Magnetization steps of spins 1 on a tetrahedron with a bridging site beside each edge

All 10 sites have spin s = 1. H = Σ J Sᵢ·Sⱼ over 18 bonds:
J = 3 on 1–2, 1–3, 1–4, 2–3, 2–4, 3–4
J = 2 on 1–5, 1–6, 1–7, 2–5, 2–8, 2–9, 3–6, 3–8, 3–10, 4–7, 4–9, 4–10
Bound the lowest energy E(S) of each total spin. With M the total Sᶻ, which M are provably the ground state's in H − hM?

Bounds on E(S) are rounded outwards (lower ones down, upper ones up), and the largest ε is rounded up. Gaps, steps and percentages come from the printed numbers.

The polarized state has E(10) = 6×3 + 12×2 = 42. A magnon Σ uᵢS⁻ᵢ lowers this by ε if εuᵢ = Σⱼ J sⱼ(uᵢ − uⱼ). Here Σⱼ J sⱼ is 15 on {1,2,3,4} and 4 on {5…10}, which leads to ε(ε − 4)²(ε − 10)(ε² − 22ε + 64)³ = 0. The largest ε is the top root of ε² − 22ε + 64, just under 18.5499 (3-fold). With each spin split into 2s spins 1/2, magnons are bosons whose hard cores and SᶻSᶻ repulsion (J > 0) only raise the energy, so E(10 − k) ≥ 42 − 18.5499k, and ε is the saturation field.

For S = 6, split H − 10M into solvable pieces, whose minima add up to a lower bound. S(A) sums the spins on the sites A, and a ⊗ b → c gives the sizes of two spins and of their sum. M′ is a piece's own M:
  1.5 S₁·S(5,6,7) − 4.5M′ is least at 1 ⊗ 3 → 2: 1.5×(−4) − 4.5×2 = −15; likewise S₂·S(5,8,9), S₃·S(6,8,10) and S₄·S(7,9,10)
  0.25 S(1,2,5)² − M′ is least at spin 1: 0.25×2 − 1×1 = −0.5; likewise S(1,3,6)², S(1,4,7)², S(2,3,8)², S(2,4,9)² and S(3,4,10)²
  1.25 S(1,2,3,4)² − 2.5M′ is least at spin 0: 1.25×0 − 2.5×0 = 0
Bonds in several pieces get their full J: 2.5 + 0.5 = 3 on 1–2; 1.5 + 0.5 = 2 on 1–5 (and bonds equivalent by symmetry). The pieces' fields total 4.5 + 2.5 + 3×1 = 10 on 1, 2, 3, 4; 2×4.5 + 1 = 10 on 5…10. Subtract the squares' s(s+1) terms, 19. The sum is −4×15 − 6×0.5 − 19 = −82, so at M = S, E(S) ≥ −82 + 10S.

A moment bound minimizes ⟨H⟩ requiring only ⟨O†O⟩ ≥ 0 for spin polynomials O of a given degree (at degree 3, scalars and vectors on connected sites), and that S² acts as S(S+1) in the moments used. From degree 2 it also uses two facts about a sector's lowest state: ⟨[H, Sᵢ·Sⱼ×Sₖ]⟩ = 0, and ⟨[O, [H, O]]⟩ ≥ 0 for O = Σ c Sᵢ·Sⱼ. At S = 6 the sizes are 5 (<0.1 s), 69 (<0.1 s) and 347 (0.5 s) moments. Certified bounds on E(S), with the pieces retuned for each S:
S | multiplets | magnons ≥ | pieces ≥ | degree 1 ≥ | degree 2 ≥ | degree 3 ≥ | trial ≤
9 | 9 | 23.450 | 22.000 | −5.920 | 23.297 | 23.448 | 23.451
8 | 45 | 4.900 | 5.000 | −16.969 | 7.541 | 7.718 | 7.745
7 | 155 | −13.650 | −10.000 | −25.235 | −5.292 | −5.014 | −4.825
6 | 405 | −32.200 | −22.000 | −30.956 | −15.245 | −14.741 | −14.585
5 | 837 | −50.750 | −30.800 | −34.600 | −21.980 | −21.156 | −20.539
4 | 1398 | −69.300 | −36.800 | −36.821 | −25.879 | −24.943 | −24.074
3 | 1890 | −87.850 | −40.000 | −38.178 | −27.707 | −26.855 | −25.629
2 | 2025 | −106.400 | −40.000 | −39.008 | −28.252 | −27.522 | −26.544
1 | 1585 | −124.950 | −40.000 | −39.491 | −28.387 | −27.692 | −26.761
0 | 603 | −143.499 | −40.000 | −39.713 | −28.283 | −27.578 | −26.961

Relative to the spectrum's width, about 42 + 26.961 = 68.961, the worst gaps to the trial energies are 169% for magnons (at S = 0), 21% for pieces (at S = 3), 43% for degree 1 (at S = 9), 3.0% for degree 2 (at S = 3) and 1.8% for degree 3 (at S = 3).

M = S is lowest wherever its trial energy − hS is below the lower bound − hS′ of every other spin S′. That proves these steps below saturation:
  M = 4 between h = −24.074 + 26.855 = 2.781 and −21.156 + 24.074 = 2.918
  M = 5 between h = −20.539 + 24.943 = 4.404 and −14.741 + 20.539 = 5.798
  M = 6 between h = −14.585 + 21.156 = 6.571 and −5.014 + 14.585 = 9.571
  M = 7 between h = −4.825 + 14.741 = 9.916 and 7.718 + 4.825 = 12.543
  M = 8 between h = 7.745 + 5.014 = 12.759 and 23.45 − 7.745 = 15.705
  M = 9 between h = 23.451 − 7.718 = 15.733 and 42 − 23.451 = 18.549
The widest of these, at 3/5 of the full M, spans 16% of the saturation field. The table leaves M = 0, 1, 2 and 3 undecided.